The vorticity at which a superconducting disc nucleates in a non-uniform field

The linearized Ginzburg–Landau operator H = (−i∇ − A)² acts on the continuum disc r < 1, with ∂ψ/∂r = 0 at r = 1. The field is B = 10 − 8r², so A_φ = 5r − 2r³. Which angular factor e^(imφ) has the lowest level E, and what is E?

Bounds are rounded outwards (lower ones down, upper ones up). Gaps come from the printed numbers.

The enclosed flux is Φ = 5r² − 2r⁴ quanta, and sector m has the potential (m − Φ)²/r². Since 0 ≤ Φ ≤ 3, any m < 0 or m > 3 has a higher potential everywhere than the nearer of those two, and can't be lowest. Put x = r² and write the radial function as r^|m| f(x). For f > 0 obeying the boundary conditions, a sector's lowest level lies within the range of Hf/f (Barta). When its numerator and denominator are expanded in x^j(1 − x)^(n − j), with n the larger degree, Hf/f is a weighted mean of the ratios of their coefficients. Numerical solutions suggest separating the sectors at 3.2.

m = 2: Hf = −4x f″ − 12f′ − (20 − 33x + 20x² − 4x³)f, with f′(1) = −f(1).
  f = 20 − 37x + 43x² − 34x³ + 18x⁴ − 6x⁵ + x⁶, f′ = −37 + 86x − 102x² + 72x³ − 30x⁴ + 6x⁵,
  Hf/f = (44 + 24x − 441x² + 1191x³ − 1650x⁴ + 1374x⁵ − 714x⁶ + 225x⁷ − 44x⁸ + 4x⁹)/(20 − 37x + 43x² − 34x³ + 18x⁴ − 6x⁵ + x⁶).
The ratios are 44/20 ≈ 2.20, 420/143 ≈ 2.94, 1335/467 ≈ 2.86, 2472/911 ≈ 2.71, 3123/1165 ≈ 2.68, 2778/1009 ≈ 2.75, 1707/590 ≈ 2.89, 687/224 ≈ 3.07, 157/50 ≈ 3.14, 13/5 ≈ 2.60, all below 3.2.

m = 0: Hf = −4x f″ − 4f′ + (25x − 20x² + 4x³)f, with f′(1) = 0.
  f = 2 − 3x + 3x² − x³, f′ = −3 + 6x − 3x²,
  Hf/f = (12 + 2x − 79x² + 143x³ − 97x⁴ + 32x⁵ − 4x⁶)/(2 − 3x + 3x² − x³).
The ratios are 12/2 ≈ 6.00, 74/9 ≈ 8.22, 111/18 ≈ 6.17, 87/21 ≈ 4.14, 58/15 ≈ 3.87, 33/6 ≈ 5.50, 9/1 ≈ 9.00, all above 3.2.

m = 1: Hf = −4x f″ − 8f′ − (10 − 29x + 20x² − 4x³)f, with f′(1) = −½f(1).
  f = 22 − 37x + 46x² − 38x³ + 21x⁴ − 7x⁵ + x⁶, f′ = −37 + 92x − 114x² + 84x³ − 35x⁴ + 6x⁵,
  Hf/f = (76 − 96x − 149x² + 862x³ − 1540x⁴ + 1455x⁵ − 785x⁶ + 253x⁷ − 48x⁸ + 4x⁹)/(22 − 37x + 46x² − 38x³ + 21x⁴ − 7x⁵ + x⁶).
The ratios are 76/22 ≈ 3.455, 588/161 ≈ 3.652, 1819/542 ≈ 3.356, 3515/1096 ≈ 3.207, 4703/1459 ≈ 3.223, 4326/1320 ≈ 3.277, 2668/809 ≈ 3.298, 1077/323 ≈ 3.334, 268/76 ≈ 3.526, 32/8 ≈ 4.000, all above 3.2.

m = 3: Hf = −4x f″ − 16f′ − (30 − 37x + 20x² − 4x³)f, with f′(1) = −(3/2)f(1).
  f = 23 − 48x + 57x² − 44x³ + 20x⁴ − 4x⁵, f′ = −48 + 114x − 132x² + 80x³ − 20x⁴,
  Hf/f = (78 + 11x − 778x² + 2241x³ − 2920x⁴ + 1968x⁵ − 724x⁶ + 160x⁷ − 16x⁸)/(23 − 48x + 57x² − 44x³ + 20x⁴ − 4x⁵).
The ratios are 78/23 ≈ 3.39, 635/136 ≈ 4.67, 1483/365 ≈ 4.06, 2172/578 ≈ 3.76, 2460/585 ≈ 4.21, 1891/384 ≈ 4.92, 815/159 ≈ 5.13, 174/38 ≈ 4.58, 20/4 ≈ 5.00, all above 3.2.

So the ground state has m = 2. Polynomials fitted to flatten Hf/f about the numerical energies, checked exactly, for it and for m = 1, which lies about 0.593 higher:
degree | E ≥ | E ≤ | m = 1 level ≥ | ≤ | E's gap/splitting | seconds
3 | 0.3 | 4.6 | 1.8 | 4.5 | 7.3 | 0.01
4 | 2.32 | 3.27 | 3.09 | 3.70 | 1.6 | 0.02
6 | 2.819 | 2.850 | 3.418 | 3.438 | 0.052 | 0.02
8 | 2.83480 | 2.83540 | 3.42792 | 3.42832 | 0.0010 | 0.03
11 | 2.83510163 | 2.83510251 | 3.42812125 | 3.42812186 | 1.5e-6 | 0.05

The candidate sectors' lowest levels are about 6.261 (m = 0), 3.428 (m = 1), 2.835 (m = 2) and 4.602 (m = 3).

The lowest sector as B is scaled:
factor | m | lower | upper
0.3 | 0 | 0.6109 | 0.6110
0.55 | 1 | 1.5902 | 1.5903
0.85 | 1 | 2.5093 | 2.5094
1 | 2 | 2.8351 | 2.8352
1.1 | 2 | 3.0412 | 3.0413